Closed-walk bounds for the Kitaev model on the bond-decorated square-octagon lattice, K = (1, 1)

Spins 1/2, with their three Pauli matrices Γ, sit on the infinite square-octagon lattice with an extra site on every bond. Its 2D cell has ten sites (A1 to A4, B1 to B4, C1, C2), and C1(0,1) is C1 shifted by (0,1) cells. Each cell's twelve bonds form two symmetry classes:
class 1, K₁ = 1: A1–B1, A1–B2, A2–B1, A2–B3, A3–B3, A3–B4, A4–B2, A4–B4 (making octagons)
class 2, K₂ = 1: A1–C1, A2–C2, A3–C1(0,1), A4–C2(1,0) (making three-site paths)
A site uses a different Γ for each of its bonds in H = Σ K ΓᵢΓⱼ. Bound the ground-state energy per site, e, without assuming a flux sector.

Bounds are rounded outwards (lower ones down, upper ones up), and any percentage after “over” down. Gaps come from the printed bounds.

Kitaev's mapping turns H into free Majorana fermions with conserved bond signs uᵢⱼ = −uⱼᵢ = ±1. For the best signs, e = −⟨|ε|⟩/2, averaged over the eigenvalues ε of Mᵢⱼ = iKuᵢⱼ. Row sums show |ε| ≤ 3. The moments μₙ = ⟨εⁿ⟩ count closed walks, and odd loops cancel against their reverses. Let w₁ be the mean product of iu around these loops, from −1 (π flux) to 1:
w₁: A1–B1–A2–B3–A3–B4–A4–B2, one octagon a cell
With ΣK² = 3 at A1, 2 at B1 and 2 at C1,
  μ₂ = 12/5
  μ₄ = 48/5
  μ₆ = 216/5
  μ₈ = 1032/5 + (8/5)w₁
  μ₁₀ = 5112/5 + 24w₁
  μ₁₂ = 25944/5 + (1176/5)w₁

Per cell, M maps the amplitudes of six B and C sites onto only four A sites, so 1/5 of the modes are zero in every sector. Leaving those out makes μ₀ = 4/5. Cauchy–Schwarz gives e ≥ −√(μ₀μ₂)/2 ≥ −0.6929. An even polynomial that touches t = |ε| from above at 1 and 2 uses more:
  44 + 75t² − 12t⁴ + t⁶ − 108t = (t − 1)²(t − 2)²(11 + 6t + t²) ≥ 0.
Averaging gives 108⟨|ε|⟩ ≤ 716/5 for any flux. So e ≥ −179/270 > −0.6630.

For a trial sector, take u = 1 along each bond as listed, but −1 on A2–B1, repeated in every cell. Then w₁ = −1, and this sector has μ₄ = 48/5 and μ₆ = 216/5. Hölder's inequality gives e ≤ −√(μ₂³/μ₄)/2 ≤ −0.6000, and polynomials under |ε| of degree 8, 12, 16, 20 and 60 give −0.6454, −0.6546, −0.6572, −0.6575 and −0.6576. An uncertified band sum is −0.6576.

Any even polynomial above |ε| on [0, 3] bounds e from below once every loop is given its worst flux. A linear program picks one of each degree, and Sturm's theorem checks it. The last two columns describe the uncertified optimum, and unlike the others use that two loops' signs can fix a third's.
degree | loop types | e ≥ | relative gap to −0.6576 | touches at t | w₁
2 | 0 | −0.6929 | 5.4% | 1.7 | –
4 | 0 | −0.6762 | 2.8% | 1.6, 3.0 | –
6 | 0 | −0.6603 | 0.41% | 1.1, 2.2 | –
8 | 1 | −0.6594 | 0.27% | 1.1, 2.1, 3.0 | −1
10 | 1 | −0.6580 | 0.061% | 1.0, 1.7, 2.3 | −1
12 | 1 | −0.6579 | 0.046% | 0.9, 1.7, 2.2, 3.0 | −1
14 | 1 | −0.6577 | 0.015% | 0.9, 1.4, 2.0, 2.3 | −1
16 | 2 | −0.6577 | 0.015% | 0.9, 1.4, 2.0, 2.3, 3.0 | −1
18 | 2 | −0.6577 | 0.015% | 0.9, 1.3, 1.7, 2.0, 2.1, 2.3 | −1
20 | 4 | −0.6577 | 0.015% | 0.9, 1.3, 1.6, 1.7, 2.0, 2.3, 3.0 | −1

The best lower bound is the table's entry for degree 14, from a separate polynomial that isn't printed. So −0.6577 ≤ e ≤ −0.6576. At degree 20, and using that two loops' signs can fix a third's, w₁ ≥ −0.89 would force e ≥ −0.6575, so over 94% of those octagons have π flux.